Boundary terms in a cluster bound for the two-orbital Kanamori model on the anisotropic triangular lattice at n = 2

Spin-½ electrons move on an infinite two-dimensional lattice. Each site i also has a second orbital, labelled i′. The bond vectors, in the lattice basis, are of two types:
  α (sides): (1,0), (0,1), with t = 1, t′ = 0.2
  β (one diagonal): (1,1), with t = 0.5, t′ = 0.1
Each site has six bonds.

  H = Σ_bonds [−t T_ij − t′ T_i′j′] + Σ_sites [U d_i + U₂ d_i′ + U′ n_i n_i′ − J_H(2 S_i·S_i′ + (1/2) n_i n_i′ − P_ii′)],

with T_ij = Σ_σ (c†_iσ c_jσ + h.c.), n_i = n_i↑ + n_i↓, d_i = n_i↑ n_i↓, S_i the spin at i and P_ij = c†_i↑ c†_i↓ c_j↓ c_j↑ + h.c. Here U = 8, U₂ = 8, U′ = 6.4 and J_H = 0.8. There are n = 2 electrons per site, and e is the ground-state energy per site.

Take the cluster 00 01 11, with sites numbered 1 to 3 in that order. Sites are named by position, so 10 is the site at (1,0). Which equalities between the means of equivalent operators raise its lower bound on e most, starting from equal weights?

Bounds are rounded outwards (lower ones down, upper ones up). Gaps and percentages come from the printed numbers.

Averaging a ground state over the lattice's symmetries keeps its energy and gives equivalent terms equal means. So if a cluster operator h has the same total coefficient, for each type of term, as one cell of H − μ Σ (n_i + n_i′), then e − 2μ = ⟨h⟩, which is at least the lowest level λ of h over all sectors of particle number and Sᶻ. Each bound has its own best μ, and a cluster's means refer to a mixture of the lowest states of h with the right density. The cluster has the bonds α 12 23, β 13. Equal weights give
  h = −(T_12 + T_23) − 0.2(T_1′2′ + T_2′3′) − 0.5 T_13 − 0.1 T_1′3′ + (8/3)(d_1 + d_1′ + d_2 + d_2′ + d_3 + d_3′) + 2(n_1 n_1′ + n_2 n_2′ + n_3 n_3′) − (8/15)(S_1·S_1′ + S_2·S_2′ + S_3·S_3′) + (4/15)(P_11′ + P_22′ + P_33′) − μ[(1/3)(n_1 + n_1′ + n_2 + n_2′ + n_3 + n_3′)],
and e ≥ 4.0638 at μ ≈ 12.65. The largest sector has 400 states. Some of the means that should agree are (uncertified)
  n_1 n_1′ 1.022, n_2 n_2′ 0.923;
  S_1·S_1′ 0.179, S_2·S_2′ 0.127;
  n_1 1.032, n_2 0.935.

Upper bounds come from trial states. Uncorrelated sites, filled at random so as to minimize just the on-site terms, have energy 5.6. A Hartree–Fock state in a doubled cell (local spins up to 0.50 per orbital, hardly any net spin) gives e ≤ 5.1551. Separate strips holding 11/15 of the bonds, in matrix-product states of bond dimension 50, give e ≤ 5.2416. A gap is the distance from a lower bound to 5.1551, relative to the energy 5.6 − 5.1551 = 0.4449 gained over the uncorrelated sites.

If operators F and G are equivalent in the lattice, a multiple of F − G may be added to h, and the best one forces ⟨F⟩ = ⟨G⟩. Below, operators are averaged over the permutations generated by (1 3). We write X_ij = Σ_σ (c†_iσ c_jσ + h.c.) n_i,−σ and S_ij = ½ c†_i σ c_j + h.c. (σ being the Pauli matrices). For the five types of operator whose means disagree most, among simple ones on up to three orbitals, imposing just the most violated relation gives
  S_1′·S_2 − S_1·S_2′, with mean 0.140: e ≥ 4.0981;
  n_2′ S_1′·S_2 − n_1′ S_1·S_2′, with mean 0.140: e ≥ 4.0979;
  n_1 S_1′·S_2 − n_2 S_1·S_2′, with mean 0.128: e ≥ 4.0948;
  X_12 − X_21, with mean 0.121: e ≥ 4.0792;
  n_1 n_2′ − n_1′ n_2, with mean 0.103: e ≥ 4.0737.
Each step below makes such trials and keeps the best, reoptimizing all coefficients. An arrow is a translation, and ~ another symmetry.
step | F | G | their sites | ⟨F⟩, ⟨G⟩ before | both after | lower bound | its rise as a share of the starting gap
1 | S_1′·S_2 | S_1·S_2′ | 00 01 ~ 00 01 | −0.124, −0.264 | −0.147 | 4.0981 | 3.1%
2 | n_1 n_1′ n_2′ | n_1′ n_2 n_2′ | 00 01 ~ 00 01 | 1.006, 0.906 | 0.972 | 4.1159 | 1.6%
3 | S_1·S_1′ | S_2·S_2′ | 00 → 01 | 0.172, 0.115 | 0.134 | 4.1686 | 4.8%
4 | n_1 d_2 | n_2 d_1 | 00 01 ~ 01 00 | 0.067, 0.014 | 0.044 | 4.2224 | 4.9%
5 | n_1 | n_2 | 00 → 01 | 1.006, 0.944 | 0.983 | 4.2600 | 3.4%
6 | n_2 d_1′ | n_1 d_2′ | 01 00 ~ 00 01 | 0.094, 0.026 | 0.044 | 4.2808 | 1.9%
7 | P_22′ | P_11′ | 01 → 00 | −0.008, −0.033 | −0.009 | 4.2883 | 0.7%
8 | n_2′ d_2 | n_1′ d_1 | 01 → 00 | 0.100, 0.090 | 0.096 | 4.2901 | 0.2%
9 | n_2 d_2′ | n_1 d_1′ | 01 → 00 | 0.020, 0.010 | 0.011 | 4.2953 | 0.5%
10 | n_1′ | n_2′ | 00 → 01 | 1.005, 0.990 | 1.003 | 4.3108 | 1.4%
11 | S_1′·S_12 | S_2′·S_12 | 00 01 ~ 01 00 | 0.012, −0.007 | −0.004 | 4.3133 | 0.2%
12 | n_1′ T_12 | n_2′ T_12 | 00 01 ~ 01 00 | 1.061, 1.054 | 1.055 | 4.3148 | 0.1%

At step 4 the largest mismatch, 0.055 between n_1′ d_2 and n_2′ d_1, would have gained 0.0242, against 0.0538 for the one kept. Steps 1, 2, 4, 6, 8, 9, 11 and 12 bring in operators that h did not contain. Rounded to three decimals, the final certificate, at μ = 10.897, adds to h
  0.177(S_1′·S_2 − S_1·S_2′) − 0.596(n_1 n_1′ n_2′ − n_1′ n_2 n_2′) + 1.116(S_1·S_1′ − S_2·S_2′) + 2.55(n_1 d_2 − n_2 d_1) + 2.015(n_1 − n_2) − 0.829(n_2 d_1′ − n_1 d_2′) + 0.509(P_22′ − P_11′) + 1.304(n_2′ d_2 − n_1′ d_1) + 2.605(n_2 d_2′ − n_1 d_1′) + 1.553(n_1′ − n_2′) + 0.222(S_1′·S_12 − S_2′·S_12) + 0.332(n_1′ T_12 − n_2′ T_12).
With 0, 1, 2, … electrons the lowest levels are about 0.00, −6.28, −11.15, −14.45, −16.38, −17.479, −17.479, −17.479, −17.453, −17.27, −17.18, −14.10, −3.59. The proved minimum gives e ≥ −17.4795 + 10.897 × 2 = 4.3145. A separate certificate, not shown, has less rounded coefficients, and its own minimum over all particle numbers gives 4.3148.

Optimizing the weights of H's terms imposes 7 relations and gives 4.2897. Whole families (on any orbitals, primed or not), with Y_ij = Σ_σ (c†_iσ c_jσ + h.c.)(n_i,−σ − n_j,−σ)² and R_kij = c†_k↑ c†_k↓ (c_i↓ c_j↑ + c_j↓ c_i↑) + h.c., add to that:
family | more relations | lower bound | share of that gap closed
+ n_k S_i·S_j | 6 | 4.3062 | 1.9%
+ d_k S_i·S_j | 6 | 4.3049 | 1.8%
+ S_i·S_j | 1 | 4.3029 | 1.5%
+ n_i d_j | 6 | 4.2970 | 0.8%
+ X_ij | 6 | 4.2951 | 0.6%
+ n_k n_i n_j | 2 | 4.2933 | 0.4%
+ S_k·S_ij | 6 | 4.2929 | 0.4%
+ n_k T_ij | 6 | 4.2922 | 0.3%
+ d_i d_j | 2 | 4.2921 | 0.3%
+ d_k T_ij | 6 | 4.2917 | 0.2%
+ n_i n_j | 1 | 4.2910 | 0.2%
+ the families on up to two orbitals together | 21 | 4.3134 | 2.7%
+ the families on up to three orbitals together | 59 | 4.3227 | 3.8%
The first eight families' largest mismatches at the optimized weights are n_2′ S_1′·S_2 −0.107 against n_1′ S_1·S_2′ −0.273; d_1 S_1′·S_2 0.004 against d_2 S_1·S_2′ −0.017; S_1′·S_2 −0.108 against S_1·S_2′ −0.270; n_1 d_2 0.043 against n_2 d_1 0.036; X_2′1′ 0.264 against X_1′2′ 0.212; n_1′ n_2 n_2′ 0.996 against n_1 n_1′ n_2′ 0.986; S_1·S_1′2′ 0.012 against S_2·S_1′2′ −0.009; n_1 T_1′2′ 0.407 against n_2 T_1′2′ 0.381.
The families R_kij, T_ij, P_ij and Y_ij, with eleven relations in all, gain next to nothing alone and have no row. The last row took 12 s from a warm start, and the twelve chosen relations reach 97% of its gain over their starting point.

The gap 0.8324 of the best bound splits among the terms of H by the difference of their uncertified means:
term | coefficient per site | mean in the bound | in the best trial state | part of the gap
d_i | 8 | 0.10303 | 0.04271 | −0.483
d_i′ | 8 | 0.01480 | 0.00208 | −0.102
n_i n_i′ | 6 | 0.98973 | 1.00000 | 0.062
S_i·S_i′ | −1.6 | 0.15371 | 0.22670 | −0.117
P_ii′ | 0.8 | −0.00426 | 0.00000 | 0.003
T_ij on α bonds | −2 | 1.03540 | 0.40204 | 1.267
T_i′j′ on α bonds | −0.4 | 0.37494 | 0.09113 | 0.114
T_ij on β bonds | −0.5 | 0.16190 | 0.00000 | 0.081
T_i′j′ on β bonds | −0.1 | 0.07088 | 0.00000 | 0.007

Result: 4.3227 ≤ e ≤ 5.1551, a gap of 187%. The lower bound comes from adding the families on up to three orbitals together, by a separate certificate that is not shown.